Ground-state conditions that use the Hamiltonian: 6 electrons in 6 orbitals of methoxyamine with its C–O bond stretched to 2.00 Å

Methoxyamine (CH₅NO, SMILES CON), with its C–O bond stretched from 1.41 to 2.00 Å. Bond lengths in Å: O–N 1.43; C–H4 1.09. We keep 6 electrons in 6 localized RHF/def2-SVP orbitals, and freeze the other 20. Filled in the mean field: 1 = σ(O–N), 2 = σ(C–H4), 3 = σ(C–O). Empty: 4 = σ*(C–O), 5 = σ*(O–N), 6 = σ*(C–H4).

H = Σ h_pq E_pq + ½ Σ (pq|rs)(E_pq E_rs − δ_qr E_ps), where E_pq = a_p†a_q + b_p†b_q, and a and b annihilate up and down electrons. Our bounds are for this finite model, defined by these rounded integrals, with h_pq = h_qp, (pq|rs) = (qp|rs) = (rs|pq) and all others zero. Repulsion integrals under 10 were replaced by their mean field. All energies are in millihartree.
h11 = −2943, h22 = −2440, h33 = −2737, h44 = −2253, h55 = −2014, h66 = −1556, h12 = 12, h13 = −159, h14 = 26, h15 = −336, h16 = −11, h23 = −65, h24 = −78, h25 = −12, h26 = −156, h34 = 215, h35 = −68, h36 = −6, h45 = 26, h46 = −85, h56 = 6
(11|11) = 766, (11|22) = 197, (11|33) = 486, (11|44) = 381, (11|55) = 703, (11|66) = 198, (22|22) = 709, (22|33) = 318, (22|44) = 419, (22|55) = 192, (22|66) = 637, (33|33) = 620, (33|44) = 522, (33|55) = 465, (33|66) = 314, (44|44) = 551, (44|55) = 369, (44|66) = 414, (55|55) = 707, (55|66) = 192, (66|66) = 628
(13|13) = 27, (14|14) = 15, (15|15) = 205, (23|23) = 10, (24|24) = 27, (26|26) = 152, (34|34) = 173, (35|35) = 20, (45|45) = 13, (46|46) = 23
(11|13) = 39, (11|14) = 20, (11|15) = 43, (11|16) = 11, (11|24) = 13, (11|26) = 23, (11|34) = −154, (11|35) = 25, (11|36) = −14, (11|46) = 15, (22|13) = −11, (22|14) = −22, (22|15) = 27, (22|25) = 12, (22|34) = 103, (22|36) = 23, (33|13) = 26, (33|14) = −11, (33|15) = 130, (33|23) = 18, (33|24) = 25, (33|26) = 55, (33|34) = −111, (33|35) = 18, (33|46) = 20, (44|14) = −16, (44|15) = 91, (44|23) = 14, (44|24) = 17, (44|26) = 96, (55|13) = 30, (55|14) = 21, (55|16) = 10, (55|24) = 13, (55|26) = 21, (55|34) = −150, (55|35) = 19, (55|36) = −13, (55|46) = 15, (66|14) = −21, (66|15) = 24, (66|25) = 10, (66|34) = 102, (66|36) = 20
(13|14) = −14, (13|34) = −19, (13|35) = 21, (13|45) = −15, (14|34) = −16, (14|35) = −13, (14|45) = 12, (15|34) = −73, (15|45) = 11, (23|24) = 16, (23|26) = 12, (23|46) = 12, (24|36) = 10, (24|46) = 21, (26|34) = 37, (34|35) = −11, (34|36) = 12, (34|46) = −10, (35|45) = −14, (36|46) = 12

We want to raise a lower bound on the energy E of the lowest singlet by using that it is an eigenstate, and not just any state. The variational 2-RDM (two-electron reduced density matrix) lower bound, or bootstrap, is a semidefinite program. Its unknowns are the one- and two-body moments (expectation values), and it minimizes ⟨H⟩ under conditions that the true state meets. The moments that it finds, the minimizer, need not be those of any state. They can be taken real, and averaged over spin rotations. They obey the sum rules ⟨N⟩ = 6, ⟨E_pq N⟩ = 6⟨E_pq⟩ and ⟨S²⟩ = 0, with ⟨b_p†a_q S₊⟩ = 0 since S₊ = Σ a_p†b_p annihilates a singlet. The usual conditions are ⟨O†O⟩ ≥ 0 for every O that removes two electrons (the P condition), adds two (Q) or moves one (G), and each splits into a singlet and a triplet block by the spin of O. We first tried the removal, attachment and spin-flip conditions below on top of P, Q and G, with thresholds just under the exact ones, but together they closed under 1% of the gap. So, to give them more to do, we start with P and Q alone. At each step we try further conditions, going on to larger ones, up to a limit, if none gains much. We shortlist them by their results, and from that list keep the cheapest that gains at least nine tenths as much as the best.

For orbital 1, say, α1 = a1†a1, β1 = b1†b1, α1′ = 1 − α1, n1 = E11, m1 = 2 − n1, S1 is its spin, and z1, s1 and d1 project on zero, single and double occupation. A configuration lists the number of electrons in each orbital. The upper bound comes from a trial state, here the lowest singlet eigenvector, at −10300.298. Its main configurations, with their weights rounded down, are 222000 92.8%, 220200 3.8%, 022020 1.2%, 202002 0.71%, 121110 0.39%, 221100 0.31%. Numbers are computed in floating point unless they are called proved. Proved bounds are rounded outwards. Unproved energies and gains can be off by 1 in their last digit, as we round them so that they add up. Working uses the printed numbers, an expectation value given without working uses the unrounded moments, and a 0 may be a small number rounded.

If O takes the state into sectors whose energies are all at least E + Δ, then ⟨O†[H, O]⟩ ≥ Δ⟨O†O⟩. With O a combination of single annihilators (removal) or creators (attachment), this is a matrix condition on the two-body moments, as in the extended Koopmans theorem. For spin flips, O is a combination of the a_p†b_q, and we add the same inequality for O†, which cancels the three-body terms.

We need proved thresholds Δ. The trial state proves E ≤ −10300.298, and P, Q and G prove these bounds on the neighbouring sectors, all rounded outwards.
Removing an electron gives a doublet, at least −9817.777. So removal energies are at least −9817.777 − (−10300.298) ≥ 482.
Adding an electron gives a doublet, at least −10123.350. So attachment energies are at least −10123.350 − (−10300.298) ≥ 176.
Flipping a spin gives a triplet, at least −10114.182. So spin-flip energies are at least −10114.182 − (−10300.298) ≥ 186.

Step 1. P and Q give −10571.336, which leaves a gap of 271.038. We show a few of the moments, rounded, in units of 10⁻³. We mostly pick ones that differ a lot from the trial state's, or that a test below depends on.
moment | meaning | trial state | minimizer
d5 | σ*(O–N) doubly occupied | 13 | 1
m2 | holes in σ(C–H4) | 18 | 1000
n6 | electrons in σ*(C–H4) | 18 | 1000
m1n5 | holes in σ(O–N) times electrons in σ*(O–N) | 56 | 1981
n5n6 | electrons in σ*(O–N) times electrons in σ*(C–H4) | 1 | 1551
E43 | an electron from σ(C–O) to σ*(C–O) | 61 | 0
E62E43 | electrons from σ(C–H4) to σ*(C–H4) and from σ(C–O) to σ*(C–O) | −61 | 1243
Against the trial state, the minimizer changes the terms of H that move no electrons by +868.71. Among the others, it saves most on moving an electron from σ(C–O) to σ*(C–O) (−1072.86), then an electron from σ(O–N) to σ*(O–N) (−335.30).
With K = n4 + n5 + n6 electrons excited, ⟨K(K − 1)⟩/⟨K⟩ would be 1 for double excitations alone. It is 1.05 in the trial state and 3.03 in the minimizer, whose excitations come in larger bunches.

The largest Δ at which each condition holds in the trial state is 514 for removal, 210 for attachment and 204 for spin flips, and in the minimizer 453, 276 and 0. That leaves out the eigenvectors of the right-hand side's matrix with eigenvalues under 0.0001.

At each step we search separately for broken removal, attachment and spin-flip inequalities, and reserve up to two numbered tests for them in this step, and up to one in each later step, even if other kinds of test promise more. To find the other numbered tests, we scan thousands of simple inequalities at the minimizer, and pick a few that it breaks, favouring short ones with a large estimated gain. For contrast, we sometimes add one that it meets.

(1) This tests the energy of flipping a spin in σ*(C–H4), with O = a6†b6. We write out the commutator's largest terms, with the moments as plain numbers, and add the others last.
⟨[O†, [H, O]]⟩ = ⟨55 E62m3 − 96 E62n4 − 37 E62E43 + 23 E62m1 − 37 E62E34 − 15 E64n5 + 15 E64m1 + …⟩ = 55(1.5755) − 96(−0.7202) − 37(1.2429) + 23(−1.6842) − 37(0.9125) − 15(−1.8623) + 15(−1.2653) + (−14.88) ≈ 31.38
⟨O†O + OO†⟩ = ⟨n6 − 2 d6⟩ = 0.9945
With Δ = 186, ⟨[O†, [H, O]]⟩ − Δ⟨O†O + OO†⟩ = 31.38 − 186(0.9945) ≈ −153.6, which is impossible. The trial state gives 2.13.

(2) This tests the energy of removing an electron from σ*(C–H4), with O = b6.
⟨O†[H, O]⟩ = ⟨280.5 m2n6 − 295 n6 − 96 n5n6 − 201.25 n4n6 + 157 m3n6 − 102 E43n6 + 27.5 E62m3 + …⟩ = 280.5(1.9947) − 295(1) − 96(1.5507) − 201.25(0.7199) + 157(0.8485) − 102(−0.9101) + 27.5(1.5755) + (−6.63) ≈ 233.51
⟨O†O⟩ = ⟨½ n6⟩ = 0.5
With Δ = 482, ⟨O†[H, O]⟩ − Δ⟨O†O⟩ = 233.51 − 482(0.5) = −7.49, which is impossible. The trial state gives 9.25. Mixing in 7.49/16.74 ≈ 45% of the trial state would repair it, so alone it can close at most that much of the gap.

(3) X = α5 + β5 − α1′ takes integer values, so X(X − 1) ≥ 0.
⟨½X(X − 1)⟩ = ⟨α1′ − α1′α5 − α1′β5 + α5β5⟩ = 500 − 495 − 495 + 1 = −489, which is impossible. The trial state gives 1.3.

Erdahl's T1 condition is ⟨O†O + OO†⟩ ≥ 0 for any sum O of products of three annihilators. The three-body terms cancel. T2 is like T1, but for products of a creator followed by two annihilators. Braces limit O to some orbitals. Doublet or quartet limits O to that spin. We can ask that a few orbitals have a positive reduced density matrix, with only the electron numbers and spins that the other orbitals can complete. Its higher moments are new unknowns, shared with any other condition on those orbitals.
A condition's cost is its number of Lagrange multipliers: one for an equation or inequality, and r(r + 1)/2 for each spin block with r rows, which makes 2034 for P, Q and G. Its least eigenvalue is that of its matrix at the current minimizer, in the moments' units, with a row for each distinct product of operators. Its gain is the rise in the bound when we add it and solve again. A density matrix has a row for each allowed state. Higher moments are chosen to make the least eigenvalue as large as possible, even where kept conditions share them.
To search for good orbitals for a type of condition, we estimate the gains of many choices, solve with up to three of the most promising, and list the best. Other candidates may just take the orbitals of a numbered test. In all we solve with 15 conditions, and list 11.
condition | cost | least eigenvalue | gain
(3) alone | 1 | – | 135.101
(1) alone | 1 | – | 113.933
(2) alone | 1 | – | 2.380
quartet T2 on {1,2} | 3 | 306 | 0.000
T1 on {2,6} | 3 | −499 | 137.057
density matrix of {1,5} | 15 | −123 | 135.274
attachment energies ≥ 176 | 21 | – | 0.000
removal energies ≥ 482 | 21 | – | 6.185
spin-flip energies ≥ 186 | 666 | – | 140.793
singlet G | 666 | −2000 | 260.925
triplet G | 666 | −1000 | 88.739
We keep singlet G, and the gap falls to 10.113.

Step 2. The unit is now 10⁻⁴.
moment | meaning | trial state | minimizer
z1 | σ(O–N) empty | 130 | 165
m3n5 | holes in σ(C–O) times electrons in σ*(O–N) | 80 | 494
n4n5 | electrons in σ*(C–O) times electrons in σ*(O–N) | 71 | 557
E51² | a pair from σ(O–N) to σ*(O–N) | −2249 | −2536
E41E53 | electrons from σ(O–N) to σ*(C–O) and from σ(C–O) to σ*(O–N) | −77 | 1116
⟨K(K − 1)⟩/⟨K⟩ is 2.20, against 1.05 in the trial state.

(4) This tests the energy of flipping a spin in σ*(C–O), σ*(O–N) and σ*(C–H4), with O = a4†b4 + a5†b5 + a6†b6.
⟨[O†, [H, O]]⟩ = ⟨80 E51E43 − 80 E41E53 + (584/3) E51E34 + 36 E42E63 + (292/3) E31E54 − 36 E62E43 + (1384/3) S3·S4 + …⟩ = 80(0.1178) − 80(0.1116) + (584/3)(−0.038) + 36(−0.1028) + (292/3)(0.0299) − 36(−0.0638) + (1384/3)(−0.0046) + 0.45 ≈ −7.07
⟨O†O + OO†⟩ = ⟨n4 + n5 + n6 − 2 d4 − 2 d5 − 2 d6 + (8/3) S4·S5 + (8/3) S4·S6 + (8/3) S5·S6⟩ = −0.0046
With Δ = 186, ⟨[O†, [H, O]]⟩ − Δ⟨O†O + OO†⟩ = −7.07 − 186(−0.0046) ≈ −6.21, which is impossible. The trial state gives 4.4. So alone it can close at most 6.21/10.61 ≈ 59% of the gap.

(5) W = 2 S1·S3 + S1·S5 vanishes unless σ(O–N) has an unpaired electron. If only orbital 3 has one too, W ≥ −3/2, and if only 5 has, W ≥ −¾. If both have, W is ¾ in the quartet and −¾ ± ½√3 in the doublets. So, rounding down, W ≥ −(13/8) s1.
⟨(13/8) s1 + 2 S1·S3 + S1·S5⟩ = (13/8)(46) + 2(−87) + (−34) ≈ −133, which is impossible. The trial state gives 12.4.

The stability condition is ⟨[O†, [H, O]]⟩ ≥ 0 for every combination O of the E_pq, which keeps N and S and so can't lower the energy.
We solve with 13 conditions, and list 9.
condition | cost | least eigenvalue | gain
(5) alone | 1 | – | 0.574
(4) alone | 1 | – | 0.344
attachment energies ≥ 176 | 21 | – | 0.000
removal energies ≥ 482 | 21 | – | 0.000
T1 on {1,3,5} | 37 | −84 | 1.502
quartet T2 on {1,3,5} | 45 | −71 | 1.502
triplet G | 666 | −241 | 4.427
spin-flip energies ≥ 186 | 666 | – | 0.389
stability condition | 666 | – | 0.000
The last addition has cut the gain of removal energies ≥ 482 from 6.185 to 0.000. We keep triplet G, and the gap falls to 5.686.

Step 3.
moment | meaning | trial state | minimizer
d5 | σ*(O–N) doubly occupied | 131 | 145
m1m2 | holes in σ(O–N) times holes in σ(C–H4) | 6 | 311
m2n5 | holes in σ(C–H4) times electrons in σ*(O–N) | 6 | 330
S3·S5 | spin correlation of σ(C–O) and σ*(O–N) | 10 | 32
E51E43 | electrons from σ(O–N) to σ*(O–N) and from σ(C–O) to σ*(C–O) | 1117 | 1324
⟨K(K − 1)⟩/⟨K⟩ is 1.85, against 1.05 in the trial state.

(6) The spin of σ(C–O) can couple to σ*(O–N) only while that holds one electron, and S3·S5 is −¾ in a singlet and ¼ in a triplet. So S3·S5 ≤ ¼ s5.
⟨¼ s5 − S3·S5⟩ = ¼(45) − 32 = −20.75, which is impossible. The trial state gives 1.1.

We solve with 11 conditions, and list 7.
condition | cost | least eigenvalue | gain
(6) alone | 1 | – | 0.226
quartet T2 on {2,3} | 3 | −6.1 | 0.111
attachment energies ≥ 176 | 21 | – | 0.000
removal energies ≥ 482 | 21 | – | 0.000
T1 on {2,4,6} | 37 | −47 | 1.672
quartet T2 on {1,3,5} | 45 | −18 | 0.433
spin-flip energies ≥ 186 | 666 | – | 0.000
We keep T1 on {2,4,6}, and the gap falls to 4.014.

Step 4.
moment | meaning | trial state | minimizer
d5 | σ*(O–N) doubly occupied | 131 | 144
m1m2 | holes in σ(O–N) times holes in σ(C–H4) | 6 | 309
m2n5 | holes in σ(C–H4) times electrons in σ*(O–N) | 6 | 320
S4·S5 | spin correlation of σ*(C–O) and σ*(O–N) | −19 | −28
E41E53 | electrons from σ(O–N) to σ*(C–O) and from σ(C–O) to σ*(O–N) | −77 | 130
Against the trial state, the minimizer changes the terms of H that move no electrons by +5.69. Among the others, it saves most on moving two electrons from σ(O–N) and σ(C–O) to σ*(C–O) and σ*(O–N) (−3.09), then a pair from σ(C–H4) to σ*(C–H4) (−1.48), then a pair from σ(O–N) to σ*(O–N) (−1.16).
⟨K(K − 1)⟩/⟨K⟩ is 1.77, against 1.05 in the trial state.

(7) The spin of σ*(O–N) can't pair fully with σ(O–N) and σ*(C–O) at once. They have spin j ≤ 1, and its product with a spin ½ is at least −(j + 1)/2. So S5·(S1 + S4) ≥ −s5.
⟨s5 + S1·S5 + S4·S5⟩ = 41 + (−27) + (−28) = −14, which is impossible. The trial state gives 1.2.

(8) An orbital that is empty or doubly occupied acts as a spin ½ (Anderson's pseudospin), which adding a pair flips. W = ¼[(n1 − 1)(n2 − 1) + (E12² + E21²)] is a product of the pseudospins of σ(O–N) and σ(C–H4). It is ¼ or −¾ if neither is singly occupied, and otherwise 0. So W ≤ ¼(1 − s1).
⟨¼(1 − s1) − W⟩ = ⟨¼ m2 + ½ z1 − ¼ m1m2 − ½ E21²⟩ = ¼(203) + ½(145) − ¼(309) − ½(−4) = 48, so it holds. The trial state gives 106.

T2′ extends T2 by letting each of its two squares add its own single annihilators, on any of the same orbitals, to O. Three sets in braces give the orbitals for each of O's three factors.
We solve with 18 conditions, and list 10.
condition | cost | least eigenvalue | gain
T1 on {1,2} | 3 | 9856 | 0.000
attachment energies ≥ 176 | 21 | – | 0.000
removal energies ≥ 482 | 21 | – | 0.000
quartet T2 on {1,3,5} | 45 | −17 | 0.338
(7) for every choice of orbitals | 60 | – | 0.113
T2′ on {3,5} | 81 | −26 | 0.113
density matrix of {1,4,5} | 105 | −2.4 | 0.632
T1 on {1,3,4,5} | 220 | −40 | 1.217
T2′ on {3,4,5}†{5}{1,3,5} | 297 | −33 | 0.489
spin-flip energies ≥ 186 | 666 | – | 0.000
We keep T1 on {1,3,4,5}, and the gap falls to 2.797.

Step 5. The unit is now 10⁻⁵.
moment | meaning | trial state | minimizer
z2 | σ(C–H4) empty | 793 | 978
m2n5 | holes in σ(C–H4) times electrons in σ*(O–N) | 56 | 3215
n5n6 | electrons in σ*(O–N) times electrons in σ*(C–H4) | 54 | 3082
E32E64 | electrons from σ(C–H4) to σ(C–O) and from σ*(C–O) to σ*(C–H4) | −1974 | −3121
E51E43 | electrons from σ(O–N) to σ*(O–N) and from σ(C–O) to σ*(C–O) | 11170 | 12446
⟨K(K − 1)⟩/⟨K⟩ is 1.60, against 1.05 in the trial state.

(9) This tests the amplitude for moving two electrons from σ(C–H4) and σ*(C–O) to σ(C–O) and σ*(C–H4) with the T2 operators u = b2†a2a6, v = b2†a3a4 and w = b3†a2a4, writing (u,v) for ⟨u†v + vu†⟩.
(u,u) = ⟨α2β2′α6 + α2′β2α6′⟩ = ⟨α2′ − α2′β2′ − α2′α6 + β2′α6⟩ = 1021 − 978 − 959 + 913 = −3, which is already impossible
(v,v) = ⟨β2′α3α4 + β2α3′α4′⟩ = ⟨α3′ − β2′α3′ + β2′α4 − α3′α4⟩ = 4698 − 403 + 377 − 4631 = 41
(w,w) = ⟨α2β3′α4 + α2′β3α4′⟩ = ⟨α2′ − α2′β3′ − α2′α4 + β3′α4⟩ = 1021 − 403 − 357 + 4293 = 4554
(u,v) = ⟨a2†a6†a4a3⟩ = 6
(u,w) = ⟨−a6†b3†b2a4⟩ = 716
(v,w) = ⟨−a3†b3†b2a2⟩ = −326
For O = 7u − 2v − w, (O,O) = 49(−3) + 4(41) + 4554 − 28(6) − 14(716) + 4(−326) = −6925, which is impossible. The trial state gives 1074.

(10) W = 2 S2·S6 + S2·S3 vanishes unless σ(C–H4) has an unpaired electron. If only orbital 6 has one too, W ≥ −3/2, and if only 3 has, W ≥ −¾. If both have, W is ¾ in the quartet and −¾ ± ½√3 in the doublets. So, rounding down, W ≥ −(13/8) s2.
⟨(13/8) s2 + 2 S2·S6 + S2·S3⟩ = (13/8)(84) + 2(−68) + (−85) = −84.5, which is impossible. The trial state gives 55. So alone it can close at most 84.5/139.5 ≈ 61% of the gap.

We solve with 14 conditions, and list 10.
condition | cost | least eigenvalue | gain
(10) alone | 1 | – | 0.042
(9) with any coefficients | 6 | −134 | 0.539
removal energies ≥ 482 | 21 | – | 0.000
attachment energies ≥ 176 | 21 | – | 0.000
T1 on {2,3,6} | 37 | −43 | 0.032
density matrix of {1,4,5} | 105 | −1.5 | 0.035
(10) for every choice of orbitals | 120 | – | 0.045
T2 on {2,3}†{2,3}{4,6} | 172 | −169 | 0.627
quartet T2 on {2,3,4,6} | 300 | −250 | 1.134
spin-flip energies ≥ 186 | 666 | – | 0.000
We keep quartet T2 on {2,3,4,6}, and the gap falls to 1.663.

How much does the threshold matter? The least spin-flip energy, from the sectors' lowest eigenvalues, is 203.7. We impose the spin-flip condition with several thresholds, valid or not.
Δ | bound at the start | with our other additions
86 | −10432.801 | −10301.961
186 | −10430.543 | −10301.961
209 | −10424.441 | −10301.864
224 | −10416.952 | −10291.131
304 | −10346.824 | over 100 above the trial state
From Δ = 224 on, a result lies above the trial state's −10300.298. So a threshold that is only guessed can give a false bound.

Our five additions cost 1889. Leaving out each addition in turn would lose 10.884, 0.367, 0.057, 1.249 and 1.134. For comparison, P, Q and G leave 5.686 alone, or 0.093 with all of T2′.

For the conditions that we kept, the Lagrange multipliers write H as a constant plus terms with nonnegative expectation values (a sum-of-squares certificate, too long to print). Rounding them and the trial state, checking in exact arithmetic and rounding the result outwards proves −10301.962 ≤ E ≤ −10300.298.
Evaluating the certificate in the trial state shows where the remaining gap is, rounded so as to add up: 0.097 in P, 0.110 in Q, 0.925 in singlet G, 0.168 in triplet G, 0.015 in T1 on {2,4,6}, 0.186 in T1 on {1,3,4,5} and 0.162 in quartet T2 on {2,3,4,6}.